CN¹²⁺ at a bond length of 1.5, 5gδ state: a lower bound for an excited state, by cutting at its nodes

An electron moves around two fixed nuclei on the z axis: A, of charge 7, at z = −0.75, and B, of charge 6, at z = 0.75. Its distances are a from A and b from B. In atomic units, without the constant Coulomb energy between A and B,
  H = −∇²/2 + V, with V = −7/a − 6/b.
Use the prolate spheroidal coordinates λ = 2(a + b)/3 and μ = 2(a − b)/3, and let p = λ² − μ², so that λ ≥ 1, −1 ≤ μ ≤ 1 and V = 4μ/(3p) − 52λ/(3p). The eigenfunctions with angular momentum 2 about the axis can be taken to be (x + iy)² times a function of λ times a function of μ. E is the energy of the one with no nodes in λ and two nodes in μ, named here by its united-atom limit. Numerically, E ≈ −3.47541 (computed). The task is to prove E ≥ −3.477 without a basis set.

With the factor (x + iy)² taken out, 1.125p(H + 3.477) acts as the sum of
  L = −(λ² − 1)∂²/∂λ² − 6λ∂/∂λ + 3.911625λ² − 19.5λ and
  M = −(1 − μ²)∂²/∂μ² + 6μ∂/∂μ + 1.5μ − 3.911625μ².
Let F be L's eigenvalue with no nodes, and G be M's with two nodes. If −3.477 is replaced by a higher energy, F + G falls, because p > 0, and it vanishes at E. So the claim is that F + G ≥ 0. Numerically F ≈ −12.4207 and G ≈ 12.4314, so the two lower bounds can afford to lose 0.0107 between them.

To bound an eigenvalue with n nodes, cut the range at any n points. Vanishing there is n conditions, so by the min–max principle the eigenvalue is at least the lowest of the pieces' own lowest eigenvalues, for functions that vanish at the cuts. Nothing is lost if the cuts are at the true nodes. By Barta's inequality, a piece's lowest eigenvalue is at least the infimum of w = Lφ/φ, or Mφ/φ, for any smooth φ that is positive inside it. Take φ to be exp(−S) times a factor that vanishes at the cuts, with separate coefficients in S on each piece. Each round works on one variable, and first tries moving its cuts, if any are free to move. If there are none, or that wins back too little of the loss, it adds a term instead. The terms to try are drawn at random from a short list, with some constants sized from the computed mean of λ. They are judged by the total over the pieces, since moving the cuts can share out a gain. Optimized values are only computed. The losses come from the printed numbers, as does the final percentage, which is rounded up.

λ needs no cut.
On λ ≥ 1, with φ = exp(−αλ),
  w = −α²(λ² − 1) + (6α − 19.5)λ + 3.911625λ².
The best choice is α ≈ 1.31, for which inf w ≈ −13.71.

First cut μ at the nodes of the united atom's spherical harmonic, μ = −0.38 and 0.38. With only μ in S, some piece has no bound (computed), so include μ² too.
On −1 ≤ μ ≤ −0.38, with φ = (−0.38 − μ) exp(−αμ − βμ²),
  w = 2β(1 − μ²) + (1.5 − 6α)μ − (12β + 3.911625)μ² − 2α(1 − μ²)/(−0.38 − μ) − 6μ/(−0.38 − μ) − 4βμ(1 − μ²)/(−0.38 − μ) − (1 − μ²)(α + 2βμ)².
The best choice is α ≈ 1.271 and β ≈ 0.0961, for which inf w ≈ 10.74.
On −0.38 ≤ μ ≤ 0.38, with φ = (0.38 + μ)(0.38 − μ) exp(−αμ − βμ²),
  w = 2β(1 − μ²) + (1.5 − 6α)μ − (12β + 3.911625)μ² − (14μ² − 2)/((0.38 + μ)(0.38 − μ)) − 4αμ(1 − μ²)/((0.38 + μ)(0.38 − μ)) − 8βμ²(1 − μ²)/((0.38 + μ)(0.38 − μ)) − (1 − μ²)(α + 2βμ)².
The best choice is α ≈ 0.039 and β ≈ −0.075, for which inf w ≈ 13.69.
On 0.38 ≤ μ ≤ 1, with φ = (μ − 0.38) exp(−αμ − βμ²),
  w = 2β(1 − μ²) + (1.5 − 6α)μ − (12β + 3.911625)μ² + 2α(1 − μ²)/(μ − 0.38) + 6μ/(μ − 0.38) + 4βμ(1 − μ²)/(μ − 0.38) − (1 − μ²)(α + 2βμ)².
The best choice is α ≈ −1.28 and β ≈ 0.168, for which inf w ≈ 12.91.

Round 1. The bounds lose 1.3 on F and 1.7 on G, so work on G. The lowest piece is −1 ≤ μ ≤ −0.38. A piece's level rises as it shrinks, so adjust the cuts numerically, towards equal bounds. Rounded, the new cuts are at μ = −0.4281 and 0.3624, and inf w on the pieces is 12.362, 12.364 and 12.361.

Round 2. The bounds lose 1.3 on F and 0.070 on G, so work on F. The best S is about 1.3λ, for which w is −8.5, −11.8, −13.4, 14.5 and 202.6 at λ = 1.1, 1.7, 3, 6.2 and 12.5. Try another term in S:
  term | inf w
  ln(λ) | −12.573
  ln(3 + λ) | −13.028
  λ² | not tried, as it would send w to −∞ for large λ
  1/(1 + λ) | −12.555
  ln(1 + λ) | −12.659
Keep 1/(1 + λ), so that S = αλ + β/(1 + λ).

Round 3. The bounds lose 0.13 on F and 0.070 on G, so work on F. The best S is about 1.678λ + 4.69/(1 + λ), for which w is −12.53, −12.41, −12.54, −4.90 and 68.12 at λ = 1.1, 1.7, 3, 6.2 and 12.5. Try another term in S:
  term | inf w
  ln(3 + λ) | −12.4244
  λ² | not tried, as it would send w to −∞ for large λ
  ln(1 + λ) | −12.4275
  ln(λ) | −12.5504
  1/λ | −12.4552
Keep ln(3 + λ), so that S = αλ + β/(1 + λ) + γ ln(3 + λ).

Round 4. The bounds lose 0.0037 on F and 0.070 on G, so work on G. An attempt to move the cuts gains little. The piece whose bound is furthest below its own computed level is 0.3624 ≤ μ ≤ 1, where the best S is about −1.1737μ + 0.14μ², for which w is 21.135, 12.578, 12.371, 12.444 and 12.415 at μ = 0.39, 0.53, 0.68, 0.82 and 0.95. Try another term in S:
  term | inf w on each piece
  μ³ | 12.442, 12.369, 12.452
  1/(2 + μ) | 12.434, 12.368, 12.457
  μ⁴ | 12.438, 12.367, 12.447
Keep μ³, which has the highest total, so that S = αμ + βμ² + γμ³.

Round 5. The bounds lose 0.0037 on F and 0.062 on G, so work on G. The lowest piece is −0.4281 ≤ μ ≤ 0.3624. A piece's level rises as it shrinks, so adjust the cuts numerically, towards equal bounds. Rounded, the new cuts are at μ = −0.42763 and 0.3615, and inf w on the pieces is 12.4245, 12.4247 and 12.4244.

Round 6. The bounds lose 0.0037 on F and 0.0070 on G, so work on G. An attempt to move the cuts gains little. The piece whose bound is furthest below its own computed level is 0.3615 ≤ μ ≤ 1, where the best S is about −1.627347μ + 0.703μ² − 0.234μ³, for which w is 13.8496, 12.4265, 12.4320, 12.4245 and 12.4711 at μ = 0.39, 0.53, 0.68, 0.82 and 0.95. Try another term in S:
  term | inf w on each piece
  ln(2 − μ) | 12.4319, 12.4250, 12.4307
  μ⁶ | 12.4301, 12.4248, 12.4309
  μ⁴ | 12.4312, 12.4251, 12.4325
  ln(1 + μ²) | 12.4313, 12.4251, 12.4323
  1/(2 − μ) | 12.4321, 12.4250, 12.4303
Keep μ⁴, which has the highest total, so that S = αμ + βμ² + γμ³ + δμ⁴.

Round 7. The bounds lose 0.0037 on F and 0.0063 on G, so work on G. The lowest piece is −0.42763 ≤ μ ≤ 0.3615. A piece's level rises as it shrinks, so adjust the cuts numerically, towards equal bounds. Rounded, the new cuts are at μ = −0.42759 and 0.36141, and inf w on the pieces is 12.4297, 12.4303 and 12.4298.

The bounds are now about −12.4244 and 12.4297, whose sum is safely positive. So it is enough to prove F ≥ −12.427 and G ≥ 12.427. On each piece, try subsets of the terms, and keep the fewest that leave room for rounding. Round their coefficients one at a time, optimizing the rest again. With these rounded coefficients, each piece's inequality is one for a polynomial on an interval, and is proved by Bernstein subdivision:
  λ ≥ 1: φ = exp(−S) with S = 1.9777λ + 3.61/(1 + λ) − 2.09 ln(3 + λ) gives w ≥ −12.427
  −1 ≤ μ ≤ −0.42759: φ = (−0.42759 − μ) exp(−S) with S = 2.3444μ + 1.319μ² + 0.72μ³ + 0.16μ⁴ gives w ≥ 12.427
  −0.42759 ≤ μ ≤ 0.36141: φ = (0.36141 − μ)(0.42759 + μ) exp(−S) with S = 0.151μ − 0.18μ² − 0.003μ³ gives w ≥ 12.427
  0.36141 ≤ μ ≤ 1: φ = (μ − 0.36141) exp(−S) with S = −1.8115μ + 1.102μ² − 0.62μ³ + 0.14μ⁴ gives w ≥ 12.427
Hence F + G ≥ 0, and E ≥ −3.477, which is within 0.046% of the computed E.